The hyperfine ground state of a quantum dot with 302 nuclei

A spin 1/2, S₁, has H = Σ A S₁·I (model values, MHz) with 4 × ⁷¹Ga (I = 3/2, A = 50), 6 × ²⁷Al (I = 5/2, A = 30), 6 × ⁷⁵As (I = 3/2, A = 15), 12 × ²⁷Al (I = 5/2, A = 12), 24 × ⁷⁵As (I = 3/2, A = 10), 50 × ²⁷Al (I = 5/2, A = 8), 100 × ¹¹⁵In (I = 9/2, A = 6) and 100 × ²⁷Al (I = 5/2, A = 1). Bound the lowest energy E₀.

Bounds are rounded outwards (lower ones down, upper ones up), term by term in the sums for δ and for the coupled state. Errors come from the printed bounds.

E₀ is at least the sum of the minima of H's parts, and for spins a ≤ b a dot product lies between −a(b+1) and ab. Nucleus by nucleus, E₀ ≥ −4×50×(1/2)×(3/2 + 1) − 6×30×(1/2)×(5/2 + 1) − 6×15×(1/2)×(3/2 + 1) − 12×12×(1/2)×(5/2 + 1) − 24×10×(1/2)×(3/2 + 1) − 50×8×(1/2)×(5/2 + 1) − 100×6×(1/2)×(9/2 + 1) − 100×1×(1/2)×(5/2 + 1) = −3754.5.

Call the groups' total spins S₂ to S₉. A star of bonds has no sign problem, so by Perron–Frobenius the ground state has each at its largest size, K = 4×3/2 = 6 for S₂, 6×5/2 = 15 for S₃, 6×3/2 = 9 for S₄, 12×5/2 = 30 for S₅, 24×3/2 = 36 for S₆, 50×5/2 = 125 for S₇, 100×9/2 = 450 for S₈ and 100×5/2 = 250 for S₉. Lieb–Mattis gives its total spin, S = |6 + 15 + 9 + 30 + 36 + 125 + 450 + 250 − 1/2| = 1841/2. The collinear state gives E₀ ≤ −(1/2)×(50×6 + 30×15 + 15×9 + 12×30 + 10×36 + 8×125 + 6×450 + 1×250) = −2777.5, and group by group E₀ ≥ −50×(1/2)×(6 + 1) − 30×(1/2)×(15 + 1) − 15×(1/2)×(9 + 1) − 12×(1/2)×(30 + 1) − 10×(1/2)×(36 + 1) − 8×(1/2)×(125 + 1) − 6×(1/2)×(450 + 1) − 1×(1/2)×(250 + 1) = −2843.5.

Slice the couplings into nested layers, each with one coupling to a sum of spins S(…):
  20 S₁·S₂ ≥ −20×(1/2)×(6 + 1) = −70
  15 S₁·S(2,3) ≥ −15×(1/2)×(21 + 1) = −165
  3 S₁·S(2,3,4) ≥ −3×(1/2)×(30 + 1) = −46.5
  2 S₁·S(2,3,4,5) ≥ −2×(1/2)×(60 + 1) = −61
  2 S₁·S(2…6) ≥ −2×(1/2)×(96 + 1) = −97
  2 S₁·S(2…7) ≥ −2×(1/2)×(221 + 1) = −222
  5 S₁·S(2…8) ≥ −5×(1/2)×(671 + 1) = −1680
  S₁·S(2…9) ≥ −1×(1/2)×(921 + 1) = −461
So E₀ ≥ −2802.5.

For spin 1/2 and A > 0 the ground state has every group up and the central spin down, mixed with single flip-flops. Its energy is −ΣAK/2 − δ, where the secular equation reads δ = Σ A²K/(2ΣAK + 2δ − A). Here 2ΣAK = 11110 and A²K = 50²×6 = 15000, 30²×15 = 13500, 15²×9 = 2025, 12²×30 = 4320, 10²×36 = 3600, 8²×125 = 8000, 6²×450 = 16200, 1²×250 = 250. The right side falls with δ, so upper and lower bounds alternate, starting from half the largest A:
  δ ≤ 25 gives δ ≥ 15000/11110 + 13500/11130 + 2025/11145 + 4320/11148 + 3600/11150 + 8000/11152 + 16200/11154 + 250/11159 ≥ 1.35 + 1.212 + 0.181 + 0.387 + 0.322 + 0.717 + 1.452 + 0.022 = 5.643
  δ ≥ 5.643 gives δ ≤ 15000/11071.286 + 13500/11091.286 + 2025/11106.286 + 4320/11109.286 + 3600/11111.286 + 8000/11113.286 + 16200/11115.286 + 250/11120.286 ≤ 1.355 + 1.218 + 0.183 + 0.389 + 0.324 + 0.72 + 1.458 + 0.023 = 5.67
So E₀ ≥ −(11110/4 + 5.67) = −2783.17, and E₀ ≤ −2783.143.

From above, couple spins of sizes a and b to c (a ⊗ b → c), step by step. In a coupled state Sᵢ acts as gᵢS(X) (projection theorem), with g = 1 at first. Joining X to Y adds the energy G times the product S(X)·S(Y), where G = Σ A gᵢgⱼ over the bonds between them:
  Align S(2…8) to 671: g = 6/671 for spin 6, 9/671 for spin 9, 15/671 for spin 15, 30/671 for spin 30, 36/671 for spin 36, 125/671 for spin 125 and 450/671 for spin 450.
  S₁ with S(2…8), 1/2 ⊗ 671 → 1341/2: product (450240.75 − 0.75 − 450912)/2 = −336, G = 50×(6/671) + 30×(15/671) + 15×(9/671) + 12×(30/671) + 10×(36/671) + 8×(125/671) + 6×(450/671) = 5305/671, energy < −2656.4; g scales by (0.75 − 336)/450240.75 = −1/1343 and 1344/1343.
  S(1…8) with S₉, 1341/2 ⊗ 250 → 1841/2: product (848240.75 − 450240.75 − 62750)/2 = 167625, G = 1×(−1/1343) = −1/1343, energy < −124.8.
So E₀ ≤ −2656.4 − 124.8 = −2781.2, with S = 1841/2.

Diagonalizing 9 states certifies −2783.1670 ≤ E₀ ≤ −2783.1669 MHz. Measured from the upper end, and relative to the 5.6669 that it gains below the collinear state, the errors are 17140% for nuclei, 1065% for groups, 341% for layers, 0.055% for δ's lower bound on E₀ and 35% for the coupled state. At total Sᶻ = 1841/2, ⟨Sᶻ⟩ ≈ −0.499 for S₁, 6.000 for S₂, 15.000 for S₃, 9.000 for S₄, 30.000 for S₅, 36.000 for S₆, 125.000 for S₇, 450.000 for S₈ and 250.000 for S₉, which add up to it apart from rounding.